Which solvable potential comes closest to an algebraic well?

In the continuum in three dimensions, H = −∇² + V(r) (ħ = 1, mass ½), with V(r) = −20/(1 + r²)^(3/2). With n radial nodes, bound the levels (n = 0, ℓ = 1) and (n = 1, ℓ = 0) by pointwise comparison with solvable potentials. Errors, in brackets, are relative to the binding energy.

Bounds are rounded outwards (lower ones down, upper ones up). Errors and the gap come from the printed numbers.

Let U be V plus the centrifugal term. If U − W ≥ c everywhere, min–max puts each level above c plus W's level, and U − W ≤ c puts it below. Each c is proved in interval arithmetic, for rounded parameters. Only some of the forms tried are listed. On each side the last is the best, leaving aside any that barely improves on a simpler one. Errors are measured from the middle of the node count's interval.

For n = 0, ℓ = 1, U = −20/(1 + r²)^(3/2) + 2/r², and a validated node count gives −2.4683 < E < −2.4682.
- The Pöschl–Teller form, W = α²s(s − 1)/sinh²(αr) − α²b(b + 1) sech²(αr), has the level −α²(b − s − 2n)² if b > s + 2n. With α = 1.2, s = 1.97 and b = 2.95: W = 2.751696/sinh²(1.2r) − 16.7796 sech²(1.2r) and U − W ≥ −1.1751, tightest at r ≈ 1.2. Adding −(1.2·0.98)² ≈ −1.3830 gives E ≥ −2.559 (3.7%).
- Pöschl–Teller, with α = 1.1, s = 2 and b = 3.35: W = 2.42/sinh²(1.1r) − 17.632725 sech²(1.1r) and U − W ≤ 0.007, tightest at r ≈ 0.79 and 15. Adding −(1.1·1.35)² ≈ −2.205 gives E ≤ −2.19 (11%).
- The Kratzer form, W = s(s − 1)/r² − b/r, has the level −b²/(2n + 2s)². With s = 2.75 and b = 15.7: W = 4.8125/r² − 15.7/r and U − W ≤ 5.885, tightest at r ≈ 1.2. Adding −(15.7/5.5)² ≈ −8.148 gives E ≤ −2.26 (8.4%).
- The Eckart form, W = s(s − 1)α²/sinh²(αr) − bα coth(αr), has the level −b²/(2n + 2s)² − α²(n + s)² if b > 2α(n + s)². With α = 0.56, s = 2.99 and b = 20.1: W = 1.86595136/sinh²(0.56r) − 11.256 coth(0.56r) and U − W ≤ 11.795, tightest at r ≈ 0.55 and 1.4. Adding −(20.1/5.98)² − 1.6744² ≈ −14.101 gives E ≤ −2.30 (6.8%).
The gap is 10%. This is how far the two best curves lie from U:
r | 0.41 | 0.69 | 1.1 | 1.6 | 2.4
probability inside r | 2% | 15% | 51% | 83% | 98%
Pöschl–Teller, below | 0.031 | 0.048 | 0.002 | 0.114 | 0.560
Eckart, above | 0.637 | 0.074 | 0.042 | 0.025 | 0.271

For n = 1, ℓ = 0, U = −20/(1 + r²)^(3/2), and a validated node count gives −0.9661 < E < −0.9660.
- Pöschl–Teller, with α = 1.1, s = 0.99 and b = 3.45: W = −0.011979/sinh²(1.1r) − 18.576525 sech²(1.1r) and U − W ≥ −0.9261, tightest at r ≈ 0.20 and 1.8. Adding −(1.1·0.46)² ≈ −0.2560 gives E ≥ −1.183 (22%).
- Pöschl–Teller, with α = 0.95, s = 1 and b = 3.68: W = −15.543216 sech²(0.95r) and U − W ≤ 0.0032, tightest at r ≈ 1.1 and ∞. Adding −(0.95·0.68)² ≈ −0.4173 gives E ≤ −0.414 (57%).
- Kratzer, with s = 1.67 and b = 9.74: W = 1.1189/r² − 9.74/r and U − W ≤ 2.8015, tightest at r ≈ 0.25 and 2.0. Adding −(9.74/5.34)² ≈ −3.3269 gives E ≤ −0.525 (46%).
- Eckart, with α = 0.52, s = 2.07 and b = 14.6: W = 0.59890896/sinh²(0.52r) − 7.592 coth(0.52r) and U − W ≤ 7.592, tightest at r ≈ 2.2 and ∞. Adding −(14.6/6.14)² − 1.5964² ≈ −8.2027 gives E ≤ −0.610 (37%).

By these comparisons, the step from (n = 0, ℓ = 1) up to (n = 1, ℓ = 0) is between 1.11 and 1.95, which proves their order.